Six neutrons in the 0j15/2 shell with a quadrupole force: bounds on the lowest I = 8 level

Six neutrons occupy one j = 15/2 orbit, a finite basis of 16 states. In MeV,
H = −n₀ − 0.86 n₂ − 0.56 n₄ − 0.17 n₆ + 0.22 n₈ + 0.48 n₁₀ + 0.43 n₁₂ − 0.14 n₁₄,
where n_J counts the pairs of angular momentum J = 0, 2, …, 14. The pair energies are those of a pure quadrupole–quadrupole attraction, rounded. Bound E, the lowest of the 23 levels with total spin I = 8.

Bounds are rounded outwards (lower ones down, upper ones up), and the certificate's collected terms down. Gaps and percentages come from the printed numbers.

⟨H⟩ depends only on the mean n_J ≥ 0, so minimizing it under any conditions that every state obeys bounds E from below. There are 6·5/2 = 15 pairs, so E ≥ 15·(−1) = −15. Written as a sum over pairs, I² fixes X = 6 n₂ + 20 n₄ + 42 n₆ + 72 n₈ + 110 n₁₀ + 156 n₁₂ + 210 n₁₄ at I(I + 1) + 6·4·j(j + 1) = 72 + 1530 = 1602. These sum rules give −8.44, at n₀ = 258/35 and n₁₄ = 267/35.

The square of the rank-k multipole operator (k = 2, …, 15) can't be negative. Recoupled into pairs, it is G_k = 6 + 2 Σ R_k(J) n_J ≥ 0, with R_k(J) = −16{15/2 15/2 J; 15/2 15/2 k} (a 6j symbol). With v particles unpaired (the seniority), the quasi-spin Casimir gives n₀ = (6 − v)(12 − v)/32. The levels divide into 1 with v = 2, 6 with v = 4 and 16 with v = 6, so n₀ ≤ 5/4.

Of these 15 inequalities the minimum violates eight. Each step imposes the violated one that raises the bound most. Only the closest runners-up are named, and bounds come from the unrounded minima.
1. G₃ = 6 − (881790 n₀ + 642694 n₂ + 194470 n₄ − 236642 n₆ − 400722 n₈ − 164970 n₁₀ + 294294 n₁₂ + 248430 n₁₄)/440895 is −13.0 there. Imposing G₃ ≥ 0 gives E ≥ −5.03, at n₄ ≈ 6.85, n₆ ≈ 1.47 and n₁₄ ≈ 6.68. In its place, G₁₅ (which was −8.7) would give −6.02, G₅ (which was −15) would give −6.49 and n₀ ≤ 5/4 would give −7.72.
2. G₄ = 6 + (529074 n₀ + 297882 n₂ − 57214 n₄ − 233478 n₆ − 82278 n₈ + 179010 n₁₀ + 85722 n₁₂ − 248430 n₁₄)/264537 is −3.05 there. Imposing G₄ ≥ 0 gives E ≥ −4.66, at n₀ ≈ 2.508, n₄ ≈ 0.5654, n₆ ≈ 5.440 and n₁₄ ≈ 6.487. In its place, G₆ (which was −4.1) would give −4.89 and G₁₄ (which was −1.3) would give −4.97.
3. G₅ = 6 − (25194 n₀ + 9386 n₂ − 8758 n₄ − 7462 n₆ + 6738 n₈ + 4914 n₁₀ − 9438 n₁₂ + 11154 n₁₄)/12597 is −1.14 there. Imposing G₅ ≥ 0 gives E ≥ −4.59, at n₂ ≈ 3.388, n₄ ≈ 0.5169, n₆ ≈ 3.865, n₈ ≈ 0.7923 and n₁₄ ≈ 6.438. In its place, G₇ (which was −4.2) would give −4.62.
Now all 15 hold. For a certificate, subtract the conditions with rounded multipliers, collect terms, and give all 15 pairs the lowest coefficient:
H ≥ H − 0.502 G₃ − 0.279 G₄ − 0.073 G₅ − 0.0042 (X − 1602)
≥ 1.6044 − 0.4080 n₀ − 0.4133 n₂ − 0.4130 n₄ − 0.4129 n₆ − 0.4129 n₈ − 0.3302 n₁₀ − 0.0353 n₁₂ − 0.4125 n₁₄
≥ 1.6044 − 15·0.4133 ≥ −4.60. The unrounded certificate, which isn't printed, proves the stronger −4.59.
Leaving out one group at a time, the linear program falls to −7.72 without the odd-rank G_k and to −5.03 without the even-rank G_k, and can spare seniority.

Trial states in this sector bound E from above. The one of seniority 2, with n_J ≈ 1.25, 0.51, 0.96, 1.79, 2.08, 2.88, 2.30, 3.24, gives E ≤ −0.15. The best I = 8 vector in 241 determinants (20 ms), with n_J ≈ 0.16, 1.74, 1.85, 2.32, 1.58, 1.07, 1.74, 4.54, gives E ≤ −2.11. (A state of greatest G₂ does as well, to two decimals.) The best vector's excess of 2.49 MeV over −4.60 comes from the certificate's terms (multiplier times value in the unrounded state), led by 0.502·1.69 for G₃ (34%), 0.279·2.36 for G₄ (26%), 0.378·1.74 for n₁₂ (26%), 0.073·3.07 for G₅ (9%) and 0.0831·1.07 for n₁₀ (4%). The other 1% is rounding and smaller terms.

For O of the form a†a†a† (T1) or a†a†a (T2), the three-body terms of O†O + OO† ≥ 0 cancel, which leaves 40 matrix conditions on the n_J, of size ≤ 8. Step 3 violates 20, above all T2 at rank 9/2. That one implies −22 n₀ + 11 n₂ + 50 n₄ + 33 n₆ + 2 n₈ + 21 n₁₀ + 110 n₁₂ − 72 n₁₄ ≥ 0, where step 3 has −271, and this cut alone gives −3.88. With all 40, a minimum (uncertified) has n_J ≈ 0.01, 2.28, 1.74, 2.35, 1.38, 0.79, 1.61, 4.85.
conditions | E ≥ | gap | time
sum rules | −8.44 | 204% | <1 ms
linear program | −4.59 | 80% | 3 ms
+ T1 | −3.67 | 50% | 30 ms
+ T2 | −2.65 | 17% | 80 ms
Gaps to the upper bound are shares of the 3.11 MeV of binding below 1.00, the mean energy of all states. So −2.65 ≤ E ≤ −2.11 MeV, with the lower bound from the T2 row, whose own certificate isn't printed.

Nearby spins have these numbers of levels, two lower bounds and upper bound.
I | levels | linear program | + T1, T2 | E ≤
4 | 17 | −4.79 | −2.89 | −2.59
5 | 13 | −4.76 | −2.85 | −1.39
6 | 22 | −4.72 | −2.79 | −2.38
7 | 17 | −4.66 | −2.73 | −1.28
8 | 23 | −4.59 | −2.65 | −2.11
9 | 19 | −4.52 | −2.56 | −1.22
10 | 24 | −4.43 | −2.46 | −1.94
11 | 18 | −4.34 | −2.34 | −1.73
A further trial vector, of unrestricted spin, puts the ground state at or below −2.80. Run on all 30 possible spins, listed or not, the linear program leaves I ≤ 20 for it, the least bound among the rest being −2.60 at I = 21. Adding T1 and T2 leaves I ≤ 5, the least bound among the rest being −2.79 at I = 6.